Local energies for atoms coupled to cavities on an open chain of five sites

The bonds ⟨ij⟩ are 1–2, 2–3, 3–4, 4–5. N bosonic excitations hop by −Σ t(bᵢ†bⱼ + bⱼ†bᵢ). On sites 1 and 5 a two-level atom holds at most one, at energy δ, and elsewhere a cavity holds any number, at energy 0. Enclose the lowest eigenvalue E₀ for
  (a) N = 2; t = 2 on 1–2, 4–5 and 1 elsewhere; δ = −1
  (b) N = 2; t = 3 on 1–2, 4–5 and 1 elsewhere; δ = −3
  (c) N = 2; t = 3 on 1–2, 4–5 and 2 elsewhere; δ = −3

Bounds are rounded outwards (lower ones down, upper ones up). Percentages come from the rounded numbers as printed.

(a) Use the symmetric wavefunction ψ of the N positions, labelled by the sites' occupations. A hop from a site with n bosons then carries a factor n. No off-diagonal element is positive, so by Perron–Frobenius some ground state is nonnegative and has every symmetry. Up to the site permutation (1 5)(2 4), the amplitudes (with their weights) are ψ₁ on 11000 (4), ψ₂ on 10100 (4), ψ₃ on 10010 (4), ψ₄ on 10001 (2), ψ₅ on 02000 (2), ψ₆ on 01100 (4), ψ₇ on 01010 (2), ψ₈ on 00200 (1). The weight w counts the configurations that share an amplitude, times N!/Π nᵢ!. H is symmetric for the squared norm Σ wψ², and ⟨H⟩ = Σ wψ(Hψ)/Σ wψ². On the amplitudes, H acts as
  (Hψ)₁ = −ψ₁ − ψ₂ − 2ψ₅
  (Hψ)₂ = −ψ₁ − ψ₂ − ψ₃ − 2ψ₆
  (Hψ)₃ = −ψ₂ − ψ₃ − 2ψ₄ − 2ψ₇
  (Hψ)₄ = −4ψ₃ − 2ψ₄
  (Hψ)₅ = −4ψ₁ − 2ψ₆
  (Hψ)₆ = −2ψ₂ − ψ₅ − ψ₇ − ψ₈
  (Hψ)₇ = −4ψ₃ − 2ψ₆
  (Hψ)₈ = −4ψ₆
The row sums are −4, −5, −6, −6, −6, −5, −6, −4, so E₀ ≥ −6 (Gershgorin).

For any positive ψ, the lowest level is a weighted average of the entry-by-entry ratios Hψ/ψ, as the overlap of ψ with that nonnegative ground state shows. So the least ratio is a lower bound (Barta), while ⟨H⟩ is an upper bound. ψ = (5, 9, 18, 20, 7, 9, 17, 7) gives Hψ = (−28, −50, −101, −112, −38, −49, −90, −36), with ratios of about −5.6, −5.56, −5.61, −5.6, −5.43, −5.44, −5.29, −5.14. The least gives E₀ ≥ −101/18 ≥ −5.6112, and ⟨H⟩ = (−560 − 1800 − 7272 − 4480 − 532 − 1764 − 3060 − 252)/(100 + 324 + 1296 + 800 + 98 + 324 + 578 + 49) ≤ −5.5253.

ψ = (13, 23, 47, 53, 18, 22, 42, 16) gives Hψ = (−72, −127, −260, −294, −96, −122, −232, −88), with ratios of about −5.54, −5.52, −5.53, −5.55, −5.33, −5.55, −5.52, −5.5. The least gives E₀ ≥ −294/53 ≥ −5.5472, and ⟨H⟩ = (−3744 − 11684 − 48880 − 31164 − 3456 − 10736 − 19488 − 1408)/(676 + 2116 + 8836 + 5618 + 648 + 1936 + 3528 + 256) ≤ −5.5289.

Hence −5.5472 ≤ E₀ ≤ −5.5289, a gap of 0.52% of the trial energy's depth below the best unsymmetrized configuration (at −2). Numerically (uncertified) E₀ ≈ −5.5293, so the lower bound has 98% of the slack.

(b) Now
  (Hψ)₁ = −3ψ₁ − ψ₂ − 3ψ₅
  (Hψ)₂ = −ψ₁ − 3ψ₂ − ψ₃ − 3ψ₆
  (Hψ)₃ = −ψ₂ − 3ψ₃ − 3ψ₄ − 3ψ₇
  (Hψ)₄ = −6ψ₃ − 6ψ₄
  (Hψ)₅ = −6ψ₁ − 2ψ₆
  (Hψ)₆ = −3ψ₂ − ψ₅ − ψ₇ − ψ₈
  (Hψ)₇ = −6ψ₃ − 2ψ₆
  (Hψ)₈ = −4ψ₆
The row sums are −7, −8, −10, −12, −8, −6, −8, −4, so E₀ ≥ −12.

ψ = (1, 2, 4, 6, 1, 2, 3, 1) gives Hψ = (−8, −17, −41, −60, −10, −11, −28, −8), with ratios of about −8, −8.5, −10.25, −10, −10, −5.5, −9.33, −8. The least gives E₀ ≥ −41/4 = −10.25, and ⟨H⟩ = (−32 − 136 − 656 − 720 − 20 − 88 − 168 − 8)/(4 + 16 + 64 + 72 + 2 + 16 + 18 + 1) = −1828/193 ≤ −9.4715.

ψ = (1, 2, 6, 9, 1, 2, 4, 1) gives Hψ = (−8, −19, −59, −90, −10, −12, −40, −8), with ratios of about −8, −9.5, −9.83, −10, −10, −6, −10, −8. The least gives E₀ ≥ −10, and ⟨H⟩ = (−32 − 152 − 1416 − 1620 − 20 − 96 − 320 − 8)/(4 + 16 + 144 + 162 + 2 + 16 + 32 + 1) = −3664/377 ≤ −9.7188.

Hence −10 ≤ E₀ ≤ −9.7188, a gap of 7.6% of the trial energy's depth below the best unsymmetrized configuration (at −6). Numerically E₀ ≈ −9.8333, so the lower bound has 59% of the slack.

(c) Now
  (Hψ)₁ = −3ψ₁ − 2ψ₂ − 3ψ₅
  (Hψ)₂ = −2ψ₁ − 3ψ₂ − 2ψ₃ − 3ψ₆
  (Hψ)₃ = −2ψ₂ − 3ψ₃ − 3ψ₄ − 3ψ₇
  (Hψ)₄ = −6ψ₃ − 6ψ₄
  (Hψ)₅ = −6ψ₁ − 4ψ₆
  (Hψ)₆ = −3ψ₂ − 2ψ₅ − 2ψ₇ − 2ψ₈
  (Hψ)₇ = −6ψ₃ − 4ψ₆
  (Hψ)₈ = −8ψ₆
The row sums are −8, −10, −11, −12, −10, −9, −10, −8, so E₀ ≥ −12.

ψ = (2, 3, 5, 6, 3, 3, 4, 3) gives Hψ = (−21, −32, −51, −66, −24, −29, −42, −24), with ratios of about −10.5, −10.67, −10.2, −11, −8, −9.67, −10.5, −8. The least gives E₀ ≥ −11, and ⟨H⟩ = (−168 − 384 − 1020 − 792 − 144 − 348 − 336 − 72)/(16 + 36 + 100 + 72 + 18 + 36 + 32 + 9) = −3264/319 ≤ −10.2319.

ψ = (4, 7, 13, 18, 5, 6, 10, 5) gives Hψ = (−41, −73, −137, −186, −48, −61, −102, −48), with ratios of about −10.25, −10.43, −10.54, −10.33, −9.6, −10.17, −10.2, −9.6. The least gives E₀ ≥ −137/13 ≥ −10.5385, and ⟨H⟩ = (−656 − 2044 − 7124 − 6696 − 480 − 1464 − 2040 − 240)/(64 + 196 + 676 + 648 + 50 + 144 + 200 + 25) ≤ −10.3564.

Hence −10.5385 ≤ E₀ ≤ −10.3564, a gap of 4.2% of the trial energy's depth below the best unsymmetrized configuration (at −6). Numerically E₀ ≈ −10.3640, so the lower bound has 96% of the slack.